Ground-state bootstrap of a double well coupled to two harmonic modes

On the whole of ℝ³, with ħ = 1, H = 0.5p_x² + 0.5p_y² + 0.25p_z² + V and
  V = 0.25(x² − 2)² + y² + 0.25x²y² + z² + 2x²z².
Bound the ground energy E₀ on both sides.

Bounds, including derived ones, are rounded outwards (lower ones down, upper ones up). Widths, growth factors and percentages come from the printed numbers, and keep two significant digits.

Expanded, V = 0.25x⁴ + 0.25x²y² + 2x²z² − x² + y² + z² + 1. The ground state is invariant under z → −z, y → −y and x → −x. The partial derivatives of V are
  V_x = x³ + 0.5xy² + 4xz² − 2x
  V_y = 0.5x²y + 2y
  V_z = 4x²z + 2z
Stationarity, ⟨[H, O]⟩ = 0, gives
  O = xp_x: ⟨p_x²⟩ = ⟨x⁴⟩ + 0.5⟨x²y²⟩ + 4⟨x²z²⟩ − 2⟨x²⟩
  O = yp_y: ⟨p_y²⟩ = 0.5⟨x²y²⟩ + 2⟨y²⟩
  O = zp_z: ⟨p_z²⟩ = 8⟨x²z²⟩ + 4⟨z²⟩
So E₀ = ⟨ε⟩, with ε = 0.75x⁴ + 0.75x²y² + 6x²z² − 2x² + 2y² + 2z² + 1.

Every state has ⟨O†O⟩ ≥ 0, and the ground state also has ⟨O†[H, O]⟩ ≥ 0, as O cannot lower its energy. For O = ∂_x + W, with a polynomial W, these are ⟨P⟩ ≥ 0 and ⟨N⟩ ≥ 0, where
  P = xV_x + W² − W_x, N = ½V_xx − 2WV_x + 0.5W_x² + 0.5W_y² + 0.25W_z², and likewise in the other variables, with their own ⟨p²⟩ from above as the first term of P.

From below:
  O = ∂_x + 0.2x: P₁ = x⁴ + 0.5x²y² + 4x²z² − 1.96x² − 0.2
  O = ∂_y + 1.4y: P₂ = 0.5x²y² + 3.96y² − 1.4
  O = ∂_z + 2z: P₃ = 8x²z² + 8z² − 2
  ε − 0.5P₁ − 0.5P₂ − 0.25P₃ = 0.25x⁴ + 0.25x²y² + 2x²z² − 1.02x² + 0.02y² + 2.3
This equals 1.22 + 0.02y² + 0.25x²y² + 2x²z² + vᵀGv, where the positive pivots of G's Gaussian elimination show that it is a sum of squares:
  v = (x², 1), G = [0.25, −0.51; −0.51, 1.08], pivots ≈ 0.25, 0.040
Hence E₀ ≥ 1.22.

From above:
  O = ∂_x + 2.8x: N₄ = −5.6x⁴ − 2.8x²y² − 22.4x²z² + 12.7x² + 0.25y² + 2z² + 2.92
  O = ∂_y + 1.8y: N₅ = −1.8x²y² + 0.25x² − 7.2y² + 2.62
  O = ∂_z + 4.9z: N₆ = −39.2x²z² + 2x² − 19.6z² + 7.0025
  −ε − 0.134N₄ − 0.283N₅ − 0.116N₆ = 0.0004x⁴ + 0.1346x²y² + 1.5488x²z² − 0.00455x² + 0.0041y² + 0.0056z² − 2.94503
This equals −2.98 + 0.0041y² + 0.1346x²y² + 0.0056z² + 1.5488x²z² + vᵀGv:
  v = (x², 1), G = [0.0004, −0.002275; −0.002275, 0.03497], pivots ≈ 4.0×10⁻⁴, 0.022
Hence E₀ ≤ 2.98.

Give weight 1 to x, y and z and weight 2 to each momentum. Both conditions, for all O up to a total weight, and stationarity, for products of two such O, form a semidefinite program in the moments. Its least and greatest ⟨H⟩ bound E₀, and its duals are checked exactly. The width between the bounds is relative to the zero-point energy, E₀ − min V ≈ 2.31.

constraints | free moments | lower | upper | width | seconds
⟨V⟩ with position moments only | 9 | 0 | none | — | 0.06
weight 2, without ⟨O†[H, O]⟩ ≥ 0 | 9 | 1.26 | none | — | 0.1
weight 2 (13 operators) | 9 | 1.26 | 2.95 | 0.73 | 0.1
weight 3 (32 operators) | 22 | 2.291 | 2.48 | 0.082 | 0.2
weight 4 (71 operators) | 43 | 2.31052 | 2.328 | 0.0076 | 0.9
weight 5 (140 operators) | 81 | 2.3107652 | 2.310806 | 1.8×10⁻⁵ | 3
weight 6 (259 operators) | 137 | 2.31076663 | 2.31076676 | 5.6×10⁻⁸ | 35

Trial states give E₀ ≤ 2.339 (Hartree product) and E₀ ≤ 2.31076706 (24 oscillator states a variable). The bootstrap's upper bound passes the first at weight 4.

With constraints left out at weight 5, each bound's distance from the opposite end of the best interval, [2.31076663, 2.31076676], grows by the factor in brackets:

restriction | lower | upper
momenta appear in no product | 2.286 (×16000) | 2.63 (×8100)
⟨O†O⟩ only without momenta | 2.31056 (×130) | 2.3141 (×85)
⟨O†O⟩ only to weight 4 | 2.310747 (×13) | 2.3124 (×41)
no O of weight 5 acts on x | 2.31056 (×130) | 2.327 (×410)
no O of weight 5 acts on y | 2.310742 (×16) | 2.31139 (×16)

The same constraints bound other means. The further columns are uncertified.

mean of | certified at weight 5 | a loose optimum at weight 2, without ⟨O†[H, O]⟩ ≥ 0 | Hartree product state
x² | [0.76833, 0.76842] | 2.059 | 0.74
y² | [0.32592, 0.32593] | 0.35 | 0.32
z² | [0.17055, 0.17057] | 0.25 | 0.16
x²y² | [0.23505, 0.23508] | 0 within 10⁻⁴ | 0.24
y²z² | [0.05626, 0.05627] | not fixed | 0.052
x²z² | [0.10508, 0.10510] | 0 within 10⁻⁴ | 0.12
x⁴ | [1.39685, 1.39702] | 4.239 | 1.28
p_x² | [0.39805, 0.39813] | 0.12 | 0.40

The loose optimum has ⟨x⁴⟩/⟨x²⟩² = 1.00, as if |x| took a single value, while the true ratio is in [2.365, 2.367]. The variance of y is at least 0.325, so the dipole sum rule makes its polarizability at least 4 × 0.325² ≥ 0.422. A Gaussian with variances 0.61, 0.33 and 0.17 gives E₀ ≤ 2.3782, above the best upper bound by 2.9% of the zero-point energy.